Raising a lower bound with many small moment matrices: 8 electrons in 6 orbitals of performic acid

Performic acid (CH₂O₃, SMILES O=COO, with its heavy atoms numbered from the left). Bond lengths in Å: O1–C 1.20; O3–O4 1.40. We keep 8 electrons in 6 delocalized RHF/6-31G* orbitals, named by their main parts, and freeze the other 24. Filled in the mean field: 1 = σ(O3–O4) + sp(O4), 2 = σ(O3–O4) − sp(O4), 3 = π(O1–C) + p(O4), 4 = π(O1–C) − p(O4). Empty: 5 = π*(O1–C), 6 = σ*(O3–O4).

Let a_p and b_p remove an up and a down electron from orbital p, and E_pq = a_p†a_q + b_p†b_q. Then H = Σ h_pq E_pq + ½ Σ (pq|rs) (E_pq E_rs − δ_qr E_ps) is defined by these rounded integrals, with h_pq = h_qp and (pq|rs) = (qp|rs) = (rs|pq). Any others are set to zero. That can drop small repulsion integrals, apart from their mean field, which we add to h. With that and the rounding, this H is only a model of the active space. Energies are in millihartree.
h11 = −4719, h22 = −4176, h33 = −2811, h44 = −3880, h55 = −2151, h66 = −3635, h12 = 156, h16 = 510, h26 = 305, h34 = 705, h35 = 48, h45 = −88
(11|11) = 774, (11|22) = 646, (11|33) = 303, (11|44) = 577, (11|55) = 264, (11|66) = 688, (22|22) = 673, (22|33) = 296, (22|44) = 550, (22|55) = 256, (22|66) = 621, (33|33) = 500, (33|44) = 364, (33|55) = 446, (33|66) = 303, (44|44) = 598, (44|55) = 285, (44|66) = 528, (55|55) = 542, (55|66) = 299, (66|66) = 726
(12|12) = 146, (13|13) = 16, (14|14) = 70, (16|16) = 139, (23|23) = 10, (24|24) = 39, (25|25) = 3, (26|26) = 143, (34|34) = 157, (35|35) = 106, (36|36) = 6, (45|45) = 31, (46|46) = 23, (56|56) = 4
(11|12) = −14, (11|16) = −115, (11|26) = −5, (11|34) = −178, (11|35) = −31, (11|45) = 9, (22|12) = −61, (22|16) = −38, (22|26) = −59, (22|34) = −166, (22|35) = −29, (22|45) = 11, (33|12) = 4, (33|16) = −20, (33|26) = −7, (33|34) = 86, (33|35) = 80, (33|45) = 35, (44|12) = −65, (44|16) = −107, (44|26) = −83, (44|34) = −155, (44|35) = −4, (44|45) = 24, (55|12) = 51, (55|16) = 30, (55|26) = 50, (55|34) = 111, (55|35) = −12, (55|45) = −25, (66|12) = 56, (66|16) = −39, (66|26) = 29, (66|34) = −145, (66|35) = −37
(12|16) = 54, (12|26) = 97, (12|34) = 47, (12|35) = −7, (12|45) = −13, (13|14) = −34, (13|23) = −8, (13|24) = 17, (13|36) = −6, (13|46) = 13, (14|23) = 17, (14|24) = −34, (14|25) = −5, (14|36) = 13, (14|46) = −26, (14|56) = −4, (15|24) = −3, (16|26) = 81, (16|34) = 58, (16|35) = −5, (16|45) = −12, (23|24) = −19, (25|56) = 3, (26|34) = 52, (26|35) = −9, (26|45) = −15, (34|35) = 46, (35|45) = 54, (36|46) = −12

E₀ is the lowest energy of this finite-basis H for 8 electrons with total spin 0. ⟨H⟩ is linear in the moments γ_pq = ⟨E_pq⟩ and Γ(pq|rs) = ⟨E_pq E_rs⟩ − δ_qr γ_ps, the spin-free one- and two-electron reduced density matrices (RDMs). As H is real, we can take the state to be real, with γ_pq = γ_qp and Γ(pq|rs) = Γ(rs|pq) = Γ(qp|sr). Minimizing ⟨H⟩ over all values of the moments that meet a chosen set of necessary conditions is a semidefinite program, and gives a lower bound (the variational 2-RDM method, or bootstrap).

Our operators are the excitations E_pq, the triplet excitations M_pq = √6 b_p†a_q, the singlet pairs S_pq = b_q a_p + b_p a_q, the triplet pairs T_pq = √6 a_q a_p, the hole pairs S† and T†, and c_p = √2 a_p and c†. The square roots only clear fractions. Averaging a state over all directions of its spin leaves γ and Γ unchanged, so we always do so, for trial states too. Then γ and Γ determine the averages of our operators' products. Normal ordering gives
⟨M_pq†M_rs⟩ = 3δ_pr γ_qs − Γ(qp|rs) − 2Γ(qs|rp)
⟨S_pq†S_rs⟩ = Γ(pr|qs) + Γ(ps|qr)
For holes, add 2δ_pq w_rs + 2δ_rs w_pq − δ_ps w_rq − δ_rq w_ps to each Γ(pq|rs), where w = δ − γ.

The N-representability conditions that we impose are:
- Sum rules, two for the number of electrons and one for the total spin: Σ γ_pp = 8, Σ_r Γ(pq|rr) = 7γ_pq and Σ_r Γ(pr|rq) = −2γ_pq.
- Box bounds: 0 ≤ γ_pp ≤ 2, 0 ≤ Γ(pp|qq) ≤ 4, and any other γ is within ±1 and Γ within ±2.
- ⟨A†A⟩ ≥ 0 for each single operator A above.
- The square O†O has ⟨O†O⟩ ≥ 0 for every real combination O of the operators in a chosen basis, so that their moment matrix ⟨A†B⟩ is positive semidefinite. It has a block for each type of operator, and the constant 1 counts as type E. Complete blocks give the P (S, T), Q (S†, T†) and G (E, M) conditions.

This H is small enough to diagonalize, so we do that first. To make a trial state, we take the main kets of the exact lowest state, and optimize and round their amplitudes. This trial state, which we don't normalize, gives an upper bound. In its kets, pq creates the singlet pair a_p†b_q† + a_q†b_p†, and pp creates a_p†b_p†.
ψ = 200|11 22 33 44⟩ − 22|11 22 44 55⟩ − 21|11 33 44 66⟩ − 13|22 33 44 66⟩ + 11|11 22 34 55⟩ + 11|12 33 44 66⟩ − 6|11 22 33 55⟩ − 5|11 22 35 44⟩ − 4|11 22 33 45⟩ − 4|11 22 33 66⟩ − 2|11 22 34 66⟩ + 2|11 26 33 45⟩ + 2|11 44 55 66⟩ + |11 26 35 44⟩ − |11 34 55 66⟩ + |12 34 55 66⟩ − |12 44 55 66⟩ + |16 22 33 45⟩ + |22 44 55 66⟩
Its energy is U ≈ −18612.404, and its correlation energy, counted from its first ket, is 53. The orbitals hold 1.99, 1.97, 1.97, 1.99, 0.04 and 0.04 electrons. By the gap we mean U minus the lower bound, and by a gain or loss a rise or fall of the lower bound. We also solve with complete blocks beforehand, and use that bound and E₀ to judge our progress and decide when to stop.

We start with these operators in the basis:
Complete blocks: T, T†
The bound is then −32285.

Small matrices are cheaper than large ones, so instead of enlarging that basis we now choose small sets of operators of one type, and require each set's own moment matrix to be positive semidefinite. Sets may overlap. A step can start a new set, extend one, or merge two, and its cost is the number of new entries below the diagonal. At each step we look for moves that would rule out the current minimizer, and shortlist them by cheap estimates that use ψ. We try each candidate by solving again, and keep the one that gains most for its cost. Those that we show or work through are picked afterwards: the best of each sort of move, and a random sample of the others. Choices are made before rounding, and ties or very near ties are broken arbitrarily. Gains, losses and computed bounds follow from the rounded gaps, so a very small gain or loss shows as zero. Moments, matrix entries, weights and other diagnostics are each rounded from unrounded values, so they can disagree in the last digits, or show as zero when small. Numbers are computed in floating point unless they are called proved. Proved bounds are rounded outwards, and the windows between them come from the printed numbers. By the minimizer we mean the optimal moments, taken near their analytic centre if they aren't unique.

The dual solution is a certificate: it writes ⟨H⟩ as the bound plus nonnegative terms, such as weighted squares. A term's slack is its value in ψ, so the slacks add up to the gap and show where the bound, or ψ, falls short. In a tight certificate, an operator's square can therefore have a large weight only if the operator nearly annihilates ψ. A certificate's split into squares isn't unique, so squares that we quote in different places can come from different splits.

Step 1. The gap is 13673. We try 21 candidates, and show 6.
Slack in each block or other part of the certificate, leaving out any that rounds to zero: box bounds 13623, single operators 30, T 3, T† 17.
Terms with most slack, taking at most one from each block: 483(2 + Γ(33|34)) has 964; 349(2 + Γ(34|55)) has 686.
The off-diagonal moments that lower the minimizer's energy most, relative to ψ, are Γ(11|34) = 2 (−0.03 in ψ; coefficient −356 in ⟨H⟩, counting every term with this moment), Γ(22|34) = 2 (−0.03 in ψ; coefficient −332 in ⟨H⟩), Γ(34|66) = 2 (0.00 in ψ; coefficient −290 in ⟨H⟩) and Γ(11|16) = 2 (0.00 in ψ; coefficient −230 in ⟨H⟩).
candidate | a violated O | ⟨O†O⟩ | in ψ | cost | gain
start {M13, M23} | M13 − M23 | −12 | <0.1 | 1 | 40
start {M15, M25} | M15 − M25 | −12 | <0.1 | 1 | 260
start {M16, M22} | M16 − M22 | −12 | 0.1 | 1 | 392
start {S12†, S26†} | S12† + S26† | −8.0 | 0.01 | 1 | 392
start {S33†, S35†} | S33† + S35† | −8.2 | 0.03 | 1 | 436
start {S35†, S45†} | S35† + S45† | −8.0 | 0.01 | 1 | 1288
We start {S35†, S45†}.

Step 2. The gap is 12385. We try 19 candidates, and show 8.
candidate | a violated O | ⟨O†O⟩ | in ψ | cost | gain
add S33† to {S35†, S45†} | S33† + S35† | −8.3 | 0.03 | 2 | 620
start {M12, M26} | M12 − M26 | −12 | 0.1 | 1 | 388
start {M33, M35} | M33 − M35 | −12 | 0.1 | 1 | 436
start {S16, S26} | S16 + S26 | −8.0 | 0.01 | 1 | 603
start {S12†, S26†} | S12† + S26† | −8.0 | 0.01 | 1 | 392
start {S16†, S22†} | S16† + S22† | −8.0 | 0.04 | 1 | 388
start {S16†, S26†} | S16† + S26† | −8.0 | <0.01 | 1 | 604
start {S33†, S35†} | S33† + S35† | −8.3 | 0.03 | 1 | 436
We start {S16†, S26†}.

Step 3. The gap is 11781. We try 20 candidates, and show 5.
candidate | a violated O | ⟨O†O⟩ | in ψ | cost | gain
add S33† to {S35†, S45†} | S33† + S35† | −8.3 | 0.03 | 2 | 620
add S22† to {S16†, S26†} | S22† − S26† | −8.0 | 0.04 | 2 | 740
start {E12, E26} | E12 + E26 | −4.0 | 0.05 | 1 | 388
start {E13, E14, E24} | E13 − E14 + E24 | −12 | <0.1 | 3 | 816
start {M33, M35} | M33 − M35 | −12 | 0.1 | 1 | 436
We start {M33, M35}.

Step 4. The gap is 11345. We try 20 candidates, and show 7.
candidate | a violated O | ⟨O†O⟩ | in ψ | cost | gain
add M34 to {M33, M35} | M33 − M34 | −12 | 0.2 | 2 | 793
add S22† to {S16†, S26†} | S16† + S22† | −8.0 | 0.04 | 2 | 740
start {M12, M26} | M12 − M26 | −12 | 0.1 | 1 | 388
start {M15, M25} | M15 − M25 | −12 | <0.1 | 1 | 260
start {M16, M22} | M16 − M22 | −12 | 0.1 | 1 | 392
start {S11†, S16†} | S11† − S16† | −8.0 | 0.02 | 1 | 356
start {S12†, S26†} | S12† + S26† | −8.0 | 0.01 | 1 | 392
We add M34 to {M33, M35}.

Step 5. The gap is 10552. We try 20 candidates, and show 6.
The minimizer has Γ(12|26) = −2 (0.00 in ψ; coefficient 194 in ⟨H⟩) and Γ(16|22) = −2 (0.00 in ψ; coefficient −76 in ⟨H⟩). For A = S12† and B = S26†,
⟨A†A⟩ = 2 − γ11 − γ22 + Γ(11|22) + Γ(12|21) = 0
⟨A†B⟩ = −γ16 + Γ(12|26) + Γ(16|22) = −4, ⟨B†B⟩ = 2 − γ22 − γ66 + Γ(22|66) + Γ(26|62) = 0
So O = A + B has ⟨O†O⟩ = −8.0, against 0.01 in ψ.
candidate | a violated O | ⟨O†O⟩ | in ψ | cost | gain
add S12† to {S16†, S26†} | S12† + S26† | −8.0 | 0.01 | 2 | 616
start {M12, M26} | M12 − M26 | −12 | 0.1 | 1 | 373
start {M16, M22} | M16 − M22 | −12 | 0.1 | 1 | 376
start {S11†, S22†} | S11† + S22† | −8.0 | 0.11 | 1 | 292
start {S14†, S46†} | S14† − S46† | −7.8 | 0.01 | 1 | 423
start {S16†, S22†} | S16† + S22† | −8.0 | 0.04 | 1 | 388
We start {S14†, S46†}.

Step 6. The gap is 10129. We try 20 candidates, and show 7.
Slack by part: box bounds 9690, single operators 412, M 22, S† 2, T† 3.
Off the diagonal, the energy is lowered most by Γ(11|16) = 2 (0.00 in ψ; coefficient −230 in ⟨H⟩), Γ(22|34) = 1.33 (−0.03 in ψ; coefficient −332 in ⟨H⟩) and γ34 = −0.31 (−0.02 in ψ; coefficient 1410 in ⟨H⟩).
candidate | a violated O | ⟨O†O⟩ | in ψ | cost | gain
add S24† to {S14†, S46†} | S14† − S24† | −8.0 | <0.01 | 2 | 759
start {E12, E26} | E12 + 0.9 E26 | −3.4 | 0.04 | 1 | 370
start {E34, E43} | E43 + 0.9 E34 | −3.1 | 0.06 | 1 | 212
start {M13, M36} | M13 + M36 | −12 | <0.1 | 1 | 24
start {M15, M25} | M15 − M25 | −12 | <0.1 | 1 | 258
start {M16, M22} | M16 − 0.9 M22 | −10 | 0.1 | 1 | 307
start {S16†, S22†} | S16† + S22† | −8.0 | 0.04 | 1 | 388
We start {S16†, S22†}.

Step 7. The gap is 9741. We try 21 candidates, and show 8.
candidate | a violated O | ⟨O†O⟩ | in ψ | cost | gain
merge {S16†, S26†} and {S16†, S22†} | S22† − S26† | −8.0 | 0.04 | 1 | 352
add S24† to {S14†, S46†} | S14† − S24† | −8.0 | <0.01 | 2 | 759
start {E12, E21} | E12 + 0.9 E21 | −3.4 | 0.07 | 1 | 280
start {E14, E24} | E14 − E24 | −3.8 | 0.01 | 1 | 322
start {M13, M23} | M13 − M23 | −12 | <0.1 | 1 | 40
start {S12, S66} | S66 + 0.8 S12 | −5.3 | 1.0 | 1 | 283
start {S11†, S16†} | S11† − S16† | −8.0 | 0.02 | 1 | 356
start {S22†, S26†} | S22† − S26† | −8.0 | 0.04 | 1 | 352
We add S24† to {S14†, S46†}.

Step 8. The gap is 8982. We try 23 candidates, and show 8.
Terms with most slack: 178(2 − Γ(11|16)) has 356; 176(2 − Γ(22|26)) has 352; the square of S55† with weight 83 has 324.
The minimizer has Γ(22|26) = 2 (0.00 in ψ; coefficient −118 in ⟨H⟩), γ22 = 1.78, γ26 = −0.41, γ66 = 0.72, Γ(22|22) = 1.57, Γ(22|66) = 1.01 and Γ(26|62) = −0.51. For O = S22† − S26†,
⟨O†O⟩ = [4 − 4γ22 + 2Γ(22|22)] + [2 − γ22 − γ66 + Γ(22|66) + Γ(26|62)] − 2[2Γ(22|26) − 2γ26] = 0.02 + 0.00 − 9.64 = −9.62, against less than 0.1 in ψ.
candidate | a violated O | ⟨O†O⟩ | in ψ | cost | gain
merge {S16†, S26†} and {S16†, S22†} | S22† − S26† | −10 | <0.1 | 1 | 360
add S11† to {S16†, S22†} | S11† − S16† | −8.0 | 0.02 | 2 | 648
start {E34, E43} | E43 + 0.9 E34 | −3.2 | 0.06 | 1 | 234
start {M13, M36} | M13 + M36 | −12 | <0.1 | 1 | 24
start {M16, M21} | M16 − M21 | −11 | 0.1 | 1 | 206
start {M22, M26} | M22 + M26 | −13 | 0.1 | 1 | 262
start {S13†, S46†} | S13† + S46† | −7.6 | 0.01 | 1 | 273
start {S22†, S26†} | S22† − S26† | −10 | <0.1 | 1 | 360
We start {S22†, S26†}.

Step 9. The gap is 8622. We try 22 candidates, and show 8.
candidate | a violated O | ⟨O†O⟩ | in ψ | cost | gain
add S11† to {S16†, S22†} | S11† − S16† | −8.0 | 0.02 | 2 | 648
start {E16, E43} | E16 + E43 | −4.0 | 0.03 | 1 | 278
start {M12, M45} | M12 + M45 | −12 | <0.1 | 1 | 72
start {M15, M25} | M15 − M25 | −12 | <0.1 | 1 | 253
start {M16, M21} | M16 − M21 | −11 | 0.1 | 1 | 207
start {M16, M22} | M16 − M22 | −11 | 0.1 | 1 | 311
start {S11†, S16†} | S11† − S16† | −8.0 | 0.02 | 1 | 356
start {S11†, S22†} | S11† + S22† | −8.0 | 0.11 | 1 | 292
We start {S11†, S16†}.

Step 10. The gap is 8266. We try 21 candidates, and show 7.
The minimizer has Γ(12|16) = −2 (0.00 in ψ; coefficient 108 in ⟨H⟩), γ11 = 1.97, γ66 = 0.71, Γ(11|22) = 3.56, Γ(11|66) = 1.36, Γ(12|21) = −1.78 and Γ(16|61) = −0.68. For O = M16 − M21,
⟨O†O⟩ = [3γ66 − 2Γ(11|66) − Γ(16|61)] + [3γ11 − 2Γ(11|22) − Γ(12|21)] + 6Γ(12|16) = 0.09 + 0.57 − 12.00 = −11.34, against 0.1 in ψ.
candidate | a violated O | ⟨O†O⟩ | in ψ | cost | gain
merge {S16†, S22†} and {S11†, S16†} | S11† + S22† | −8.0 | 0.11 | 1 | 292
start {E12, E21} | E12 + E21 | −3.8 | 0.08 | 1 | 279
start {E34, E43} | E43 + 0.9 E34 | −3.2 | 0.06 | 1 | 229
start {M12, M21} | M12 − M21 | −11 | 0.2 | 1 | 279
start {M16, M21} | M16 − M21 | −11 | 0.1 | 1 | 207
start {S11†, S22†} | S11† + S22† | −8.0 | 0.11 | 1 | 292
start {S12†, S26†} | S12† + S26† | −8.0 | 0.01 | 1 | 340
We start {S12†, S26†}.

Step 11. The gap is 7926. We try 23 candidates, and show 8.
candidate | a violated O | ⟨O†O⟩ | in ψ | cost | gain
merge {S16†, S26†} and {S11†, S16†} | S11† + S26† | −8.0 | 0.02 | 1 | 216
merge {S16†, S22†} and {S11†, S16†} | S11† + S22† | −8.0 | 0.11 | 1 | 292
start {E16, E43} | E16 + E43 | −4.0 | 0.03 | 1 | 278
start {M12, M45} | M12 + M45 | −12 | <0.1 | 1 | 72
start {M14, M36} | M14 − M36 | −12 | <0.1 | 1 | 104
start {S34, S55} | S55 + 0.9 S34 | −6.8 | 1.3 | 1 | 204
start {S11†, S26†} | S11† + S26† | −8.0 | 0.02 | 1 | 216
start {S33†, S44†} | S33† + S44† | −8.0 | 0.08 | 1 | 303
We start {S33†, S44†}.

Step 12. The gap is 7623. We try 22 candidates, and show 8.
candidate | a violated O | ⟨O†O⟩ | in ψ | cost | gain
merge {S16†, S22†} and {S11†, S16†} | S11† + S22† | −8.0 | 0.11 | 1 | 292
start {E12, E21} | E12 + E21 | −4.0 | 0.08 | 1 | 289
start {M11, M12} | M11 + M12 | −12 | <0.1 | 1 | 40
start {M13, M23} | M13 − M23 | −12 | <0.1 | 1 | 40
start {M14, M23} | M14 − M23 | −12 | 0.1 | 1 | 256
start {S11†, S22†} | S11† + S22† | −8.0 | 0.11 | 1 | 292
start {S11†, S26†} | S11† + S26† | −8.0 | 0.02 | 1 | 216
start {S13†, S24†} | S13† + S24† | −8.0 | <0.01 | 1 | 256
We merge {S16†, S22†} and {S11†, S16†}.

Steps 13 to 18, showing only what we keep:
step | gap | choice | cost | gain
13 | 7331 | start {E16, E43} | 1 | 284
14 | 7047 | start {S12, S66} | 1 | 284
15 | 6763 | start {M15, M25} | 1 | 257
16 | 6506 | start {M14, M23} | 1 | 246
17 | 6260 | start {E13, E24} | 1 | 231
18 | 6029 | start {S34†, S55†} | 1 | 216

We stop here to keep the program small. We end with 14 sets and 20 entries, for which the bound is −24425 and the gap is 5813:
set | loss if removed
E16, E43 | 258
E13, E24 | 231
M33, M34, M35 | 1170
M15, M25 | 245
M14, M23 | 247
S12, S66 | 296
S35†, S45† | 1107
S16†, S26† | 586
S14†, S24†, S46† | 1183
S22†, S26† | 360
S12†, S26† | 339
S33†, S44† | 314
S11†, S16†, S22† | 1043
S34†, S55† | 216
Merging all the sets of each type would take 119 entries and leave a gap of 2797.

Completing every block, which gives all of P, Q and G, would leave a gap of 0.917. Adding the T1 and T2 conditions as well, ⟨O†O + OO†⟩ ≥ 0 for every cubic O, would leave 0.669.

The sum-of-squares certificate for the conditions that we chose, rounded to rational numbers and verified in exact arithmetic, proves E₀ ≥ −24425. These are some of its main squares:
weight | operator | slack
200 | T24† − 0.51 T23† − 0.27 T14† + 0.27 T46† + … | 0.1
117 | S16† + 0.42 S22† − 0.38 S11† | 0.2
115 | T46† − 0.57 T36† + 0.37 T13† − 0.26 T23† + … | 1
86 | S66 + 0.47 S12 | 27
66 | S34† + 0.41 S55† | 32
33 | T15† − 0.74 T25† + 0.03 T13† − 0.03 T23† + … | 0.2
Since T24† puts an electron into the nearly full π(O1–C) − p(O4), it nearly annihilates ψ, and its square averages to only 0.0009 there.
Since S16† puts an electron into the nearly full σ(O3–O4) + sp(O4), it nearly annihilates ψ, and its square averages to only 0.0002 there.
The operator T46† − 0.5 T36† puts an electron into the combination of orbitals φ4 − 0.5φ3 (where φ_p is orbital p), which already holds 2.00 electrons. So its square averages to only 0.00083 in ψ, against 0.026 for T46† alone.

With the trial state, we have proved −24425 ≤ E₀ ≤ −18612, a window of 5813, or 110 times ψ's correlation energy. Our earlier diagonalization gave E₀ ≈ −18613, so the lower bound is off by 5812 and the upper by 1.